Casimir bounds for a Heisenberg magnet on a triangle with three tails

Site i has spin sᵢ and spin vector Sᵢ (ħ = 1). Enclose the lowest eigenvalue E₀ of
  (a) H = S₁·S₂ + S₁·S₃ + S₁·S₄ + S₂·S₃ + S₂·S₅ + S₃·S₆, with all spins 3/2
  (b) H = S₁·S₂ + S₁·S₃ + S₁·S₄ + S₂·S₃ + S₂·S₅ + S₃·S₆, with all spins 1/2
  (c) H = S₁·S₂ + S₁·S₃ + 2S₁·S₄ + S₂·S₃ + 2S₂·S₅ + 2S₃·S₆, with all spins 1

(a) Giving each term its own lowest eigenvalue, E₀ ≥ −45/2. Larger blocks can do better, and the addition of angular momenta solves some of them.

If the spins of two groups of sites add up to p ≥ q, the scalar product of their spin vectors is at least −q(p + 1). Allowing stars (a site with some of its neighbours), write H as the sum of the left sides in
  (1/2)S₁·S₄ ≥ −(1/2)·(3/2)·(5/2) = −15/8
  (1/2)S₂·S₅ ≥ −15/8
  (1/2)S₃·S₆ ≥ −15/8
  (1/2)S₁·(S₂ + S₃ + S₄) ≥ −(1/2)·(3/2)·(11/2) = −33/8
  (1/2)S₂·(S₁ + S₃ + S₅) ≥ −33/8
  (1/2)S₃·(S₁ + S₂ + S₆) ≥ −33/8
The shared terms add up: 1/2 + 1/2 = 1 for S₁·S₄, S₂·S₅, S₃·S₆, S₁·S₂, S₁·S₃, S₂·S₃. So E₀ ≥ −18.

Over all pairs of a group with total spin S, Σ Sᵢ·Sⱼ = [S(S+1) − Σ sᵢ(sᵢ+1)]/2. Allowing fully connected groups, write H as the sum of the left sides in
  S₁·S₄ ≥ −(3/2)·(5/2) = −15/4
  S₂·S₅ ≥ −15/4
  S₃·S₆ ≥ −15/4
  S₁·S₂ + S₁·S₃ + S₂·S₃ ≥ (3/4 − 3·(15/4))/2 = −21/4
So E₀ ≥ −33/2 = −16.5.

For an upper bound, take the state with
  S₂ + S₆ (spin 3) and S₃ + S₅ (spin 3) coupled to spin 0, with scalar product −12
  the singlet S₁·S₄ = −15/4
In a group of sites at its largest spin p, Sᵢ acts as sᵢ/p times the group's spin, and an inner bond gives sᵢsⱼ. A bond between separate factors of the state gives ⟨Sᵢᶻ⟩⟨Sⱼᶻ⟩. This gives ⟨H⟩ = −15/4 − 3 − 3 − 3 = −51/4 = −12.75.

Hence −16.5 ≤ E₀ ≤ −12.75, a gap of 29% of the trial energy's depth below the spectrum's mean (at 0). Numerically (uncertified) E₀ ≈ −13.9839, so the lower bound has 67% of the slack.

(b) Term by term, E₀ ≥ −9/2.

Allowing stars, write H as the sum of the left sides in
  (1/2)S₁·S₄ ≥ −(1/2)·(1/2)·(3/2) = −3/8
  (1/2)S₂·S₅ ≥ −3/8
  (1/2)S₃·S₆ ≥ −3/8
  (1/2)S₁·(S₂ + S₃ + S₄) ≥ −(1/2)·(1/2)·(5/2) = −5/8
  (1/2)S₂·(S₁ + S₃ + S₅) ≥ −5/8
  (1/2)S₃·(S₁ + S₂ + S₆) ≥ −5/8
Here 1/2 + 1/2 = 1 for S₁·S₄, S₂·S₅, S₃·S₆, S₁·S₂, S₁·S₃, S₂·S₃. So E₀ ≥ −3. Allowing fully connected groups gains nothing.

For an upper bound, take 5a − b − c, where a = (1,4)(2,5)(3,6), b = (1,5)(2,6)(3,4), c = (1,6)(2,4)(3,5) are products of singlets (↑↓ − ↓↑)/√2. Between two of them, Sᵢ·Sⱼ is −3/4 or 3/4 times the overlap if their bonds link i to j in an odd or even number of steps, and otherwise 0. So
  ⟨a|H|a⟩ = (3/4)(−1 − 1 − 1) = −9/4
  ⟨a|b⟩ = 1/4, ⟨a|H|b⟩ = (3/16)(1 + 1 − 1 + 1 − 1 − 1) = 0
  ⟨a|c⟩ = 1/4, ⟨a|H|c⟩ = (3/16)(1 + 1 − 1 + 1 − 1 − 1) = 0
  ⟨b|H|b⟩ = (3/4)(0) = 0
  ⟨b|c⟩ = 1/4, ⟨b|H|c⟩ = (3/16)(1 + 1 − 1 + 1 − 1 − 1) = 0
  ⟨c|H|c⟩ = (3/4)(0) = 0
and ⟨H⟩ = [25·(−9/4)]/[25 − 10·(1/4) − 10·(1/4) + 1 + 2·(1/4) + 1] = −5/2 = −2.5.

Hence −3 ≤ E₀ ≤ −2.5, a gap of 20% of the trial energy's depth below the spectrum's mean (at 0). Numerically E₀ ≈ −2.5000, so the lower bound has all of the slack.

(c) Term by term, E₀ ≥ −18.

Allowing stars, write H as the sum of the left sides in
  (3/2)S₁·S₄ ≥ −(3/2)·1·2 = −3
  (3/2)S₂·S₅ ≥ −3
  (3/2)S₃·S₆ ≥ −3
  (1/2)S₁·(S₂ + S₃ + S₄) ≥ −(1/2)·1·4 = −2
  (1/2)S₂·(S₁ + S₃ + S₅) ≥ −2
  (1/2)S₃·(S₁ + S₂ + S₆) ≥ −2
Here 3/2 + 1/2 = 2 for S₁·S₄, S₂·S₅, S₃·S₆; 1/2 + 1/2 = 1 for S₁·S₂, S₁·S₃, S₂·S₃. So E₀ ≥ −15. Allowing fully connected groups gains nothing.

For an upper bound, take the state with
  the singlets S₁·S₄ = S₂·S₅ = S₃·S₆ = −2
This gives ⟨H⟩ = 2·(−2) + 2·(−2) + 2·(−2) = −12.

Hence −15 ≤ E₀ ≤ −12, a gap of 25% of the trial energy's depth below the spectrum's mean (at 0). Numerically E₀ ≈ −12.7500, so the lower bound has 75% of the slack.